Making a bootstrap see the offset charge of a Cooper-pair box with Josephson energy −cos φ − cos 2φ − cos 4φ

An island has H = 4(n − g)² + V in units of e²/2C, with V = −cos φ − cos 2φ − cos 4φ and offset charge g = 0.2. The phase has period 2π, and n = −i d/dφ counts Cooper pairs, with no cut-off. Bound the ground energy E₀.

Bounds, including those on the charging energy, ε and the shift, are rounded outwards (lower ones down, upper ones up). Gaps and percentages come from the printed numbers.

The charging energy is 4n² − 1.6n + 0.16. With u = exp(iφ), n − g has the same commutators as n, so squares alone can't prove more than the ground energy at g = 0. But charges are integers, which makes P = n(n − 1) nonnegative.

Subtracting
  0.8n(n − 1)
leaves the charging energy 3.2n² − 0.8n + 0.16, which is at least 0.11 for all real n. Its offset can only raise the energy, so E₀ ≥ 0.11 + min ε, where ε is the local energy of any exp F under 3.2n² + V. Take
  F = 0.33 cos φ + 0.07 cos 2φ + 0.02 cos 4φ
  ∂F = −0.33 sin φ − 0.14 sin 2φ − 0.08 sin 4φ
  ε = −0.21584 − 0.09184 cos φ + 0.0344 cos 2φ + 0.06336 cos 3φ + 0.05536 cos 4φ + 0.08448 cos 5φ + 0.03584 cos 6φ + 0.01024 cos 8φ
A sum of squares proves ε ≥ −0.46, so E₀ ≥ −0.35. On the charge states −1, 0, 1, 2,
  H = [5.76, −0.5, −0.5, 0; −0.5, 0.16, −0.5, −0.5; −0.5, −0.5, 2.56, −0.5; 0, −0.5, −0.5, 12.96],
and the vector (0.11, 1, 0.22, 0.05) gives E₀ ≤ −0.027.

Level L imposes ⟨O†O⟩ ≥ 0 on products of up to L of V's exponentials, or up to L − 1 and one charge, and ⟨O†PO⟩ ≥ 0 on products of up to L − 1. The duals are checked exactly. The gap is the distance to the best upper bound, relative to the shift E₀(g) − E₀(0) ≈ 0.133.

L | free moments | lower bound without P | with P | gap | seconds
1 | 12 | −0.27 | −0.23 | 1.3 | 0.02
2 | 35 | −0.18692 | −0.05467 | 0.0054 | 0.07
3 | 59 | −0.18687446 | −0.05394798 | 6.8×10⁻⁶ | 0.3

A trial state with |n| ≤ 30 gives E₀ ≤ −0.05394708. At g = 0, the last bound without P and a similar trial state put E₀(0) in [−0.18687446, −0.18687444], so the shift lies in [0.13292646, 0.13292738]. At level 2 the heaviest term with P is about 1.5 O†PO, with O ≈ 1 + 0.1u − 0.1u⁻¹ − 0.1u², rounded to tenths and without any smaller terms.

kept at level 2 (selected cases) | lower bound | part of the full gain
no P | −0.1870 | 0%
only ⟨P⟩ ≥ 0 | −0.1267 | 45.6%
everything | −0.0547 | 100%

The last optimum without P has ⟨n⟩ = g and ⟨n(n − 1)⟩ = −0.11, which no integer charge allows.

As the offset varies:

g | E₀, from level 2 and a trial state
0.1 | [−0.15316, −0.15296]
0.3 | [0.0972, 0.0989]
0.4 | [0.2677, 0.2699]
0.5 | [0.3568, 0.3588]